Temple's bound for H₆⁵⁺ as a square bipyramid

Nuclei 1–4 (charge 1) are at height z = 0, 1.4 from the z axis, at azimuths 0°, 90°, 180° and 270°; nucleus 5 (charge 1) is at (0,0,2); nucleus 6 (charge 1) is at (0,0,−2). They are held fixed. An electron in ℝ³, at distances r₁, …, r₆ from them, has H = −½Δ − 1/r₁ − … − 1/r₆ in atomic units. We enclose its ground energy E from a trial function's mean ⟨H⟩ and variance σ².

Bounds are rounded outwards (lower ones down, upper ones up), and gaps come from the printed numbers. Each basis's ⟨H⟩ and Eckart's numerator are rounded up, and ρ and Eckart's denominator down.

The point group D₄h makes the sites within {1–4} and {5,6} equivalent. The distances, which the sums use unrounded, are
site | to 1 | to 2 | to 3 | to 4 | to 5 | to 6 | others' charge/distance, summed | ⟨H⟩ in its 1s orbital
1 | 0 | 1.98 | 2.8 | 1.98 | 2.44 | 2.44 | 2.19 | −2.60
5 | 2.44 | 2.44 | 2.44 | 2.44 | 0 | 4 | 1.89 | −2.35

The ground state has no node, so the group leaves it unchanged, and all trial functions below are invariant too. If ρ is at most the next level of that symmetry, then ⟨(H−E)(H−ρ)⟩ ≥ 0, so E ≥ ⟨H⟩ − σ²/(ρ − ⟨H⟩) once ⟨H⟩ < ρ. Birman–Schwinger with N Sturmian shells on each of the 6 sites and a bounded tail certifies these floors under the first three such levels:
N | lowest | second | third | time
2 | −3.76 | −3.54 | −2.69 | 10 ms
4 | −3.14 | −2.21 | −1.68 | 10 ms
6 | −3.11 | −2.06 | −1.65 | 10 ms
8 | −3.11 | −2.03 | −1.65 | 20 ms
12 | −3.10 | −2.02 | −1.65 | 90 ms
20 | −3.098 | −2.010 | −1.645 | 2.5 s
So take ρ = −2.01.

As a first trial function u, add up
10e^(−0.6rᵢ²) + 5e^(−4rᵢ²) for i = 1–4;
5e^(−0.6rᵢ²) + 2e^(−4rᵢ²) for i = 5,6.
With T = −½Δ and V = T − H, normalized u has ⟨T⟩ = 0.547, ⟨V⟩ = 3.554, ‖Tu‖² = 1.034, 2⟨Tu,Vu⟩ = 5.356 and ⟨V²⟩ = 13.838. So ⟨H⟩ is in [−3.008, −3.007] and σ² = ‖Hu‖² − ⟨H⟩² ≈ 1.034 − 5.356 + 13.838 − 9.042, from unrounded integrals, is at most 0.474, which gives E ≥ −3.008 − 0.474/0.997 ≥ −3.49.

Now give each site Gaussians with exponents 0.03×2.5ʲ, j = 0–31 for s, 1–10 for p, 1–6 for d and 2–4 for f, and keep their combinations of that symmetry; the interval integrals take 5.0 s. Temple uses the Ritz vector, and Lehmann's bound is Temple's maximized over the basis, which grows in j or in angular momentum, whichever gives the smaller σ². The split is the percentage of σ² within 0.1 of a site, from 0.1 to 1, and beyond 1 (uncertified).
basis | size | ⟨H⟩ | σ² ≤ | split | Temple | Lehmann | its gap/(−E)
s, j≤3 | 8 | −2.980 | 0.608 | 28/49/23 | −3.61 | −3.53 | 18%
sp, j≤3 | 14 | −3.050 | 0.428 | 36/54/10 | −3.47 | −3.43 | 12%
sp, j≤6 | 26 | −3.091 | 0.238 | 80/15/5 | −3.32 | −3.28 | 6.1%
sp, j≤10 | 42 | −3.0932 | 0.0591 | 73/8/19 | −3.148 | −3.142 | 1.6%
sp, j≤15 | 52 | −3.0932 | 0.0205 | 23/23/54 | −3.113 | −3.109 | 0.51%
spd, j≤15 | 70 | −3.09748 | 0.00479 | 92/3/5 | −3.1019 | −3.1017 | 0.14%
spd, j≤20 | 80 | −3.097482 | 0.000846 | 58/15/27 | −3.09826 | −3.09812 | 0.021%
spd, j≤25 | 90 | −3.097482 | 0.000450 | 22/28/50 | −3.09790 | −3.09776 | 0.0090%
spdf, j≤25 | 99 | −3.0975190 | 6.14×10⁻⁵ | 77/9/14 | −3.097576 | −3.097573 | 0.0017%
spdf, j≤31 | 111 | −3.0975190 | 1.90×10⁻⁵ | 24/31/45 | −3.097537 | −3.097535 | 0.00052%
In the last row Temple's bound is 1.90×10⁻⁵/1.09 ≈ 1.7×10⁻⁵ under ⟨H⟩, and beats the Sturmian floor −3.098.

Raising the top exponent from 27940 to 2.7×10⁶ divides σ² by 5.7 and lifts Temple's bound by 0.0036, while the unrounded ⟨H⟩ moves by 6×10⁻⁹. A missing cusp costs variance in proportion to (charge × ψ)² at the site. The best ψ has |ψ| = 0.30 at {1–4} and |ψ| = 0.15 at {5,6}, which, counting every site, predicts shares of 89% and 11%; within 0.1 of the sites, the row spd, j≤15 has 88% and 12%.

Leaving out some of the 111 functions moves the two unrounded bounds as follows:
left out | ⟨H⟩ rises by | Lehmann falls by
j>10 | 5.5×10⁻⁶ | 0.036
exponents up to 0.075 | 3.9×10⁻⁷ | 1.6×10⁻⁶
p | 0.0014 | 0.0088
d | 0.0026 | 0.0055
f | 3.7×10⁻⁵ | 0.00018
those on {1–4} | 0.055 | 0.020
those on {5,6} | 0.0049 | 0.0029

The second level's floor from N = 2, −3.54, is under E itself and can't serve as ρ. With ρ = −2.21 from N = 4, Temple's last gap would be 2.1×10⁻⁵ in place of 1.7×10⁻⁵. Ignoring symmetry, ρ couldn't exceed the first excited level, about −2.440 (uncertified), which would widen the gap at least 1.6-fold. Lehmann's method with two levels under ρ = −1.65 gives E ≥ −3.097531. Its floor for the second level of this symmetry, with the second Ritz value, puts that level in [−2.00824, −2.00803], which is [1.08927, 1.08951] above E. By Eckart's inequality, at most (⟨H⟩ − E)/(ρ − E) ≤ 1.2×10⁻⁵/1.08 ≤ 1.2×10⁻⁵ of the last Ritz vector's squared norm lies outside the true state. Altogether −3.097531 ≤ E ≤ −3.097519.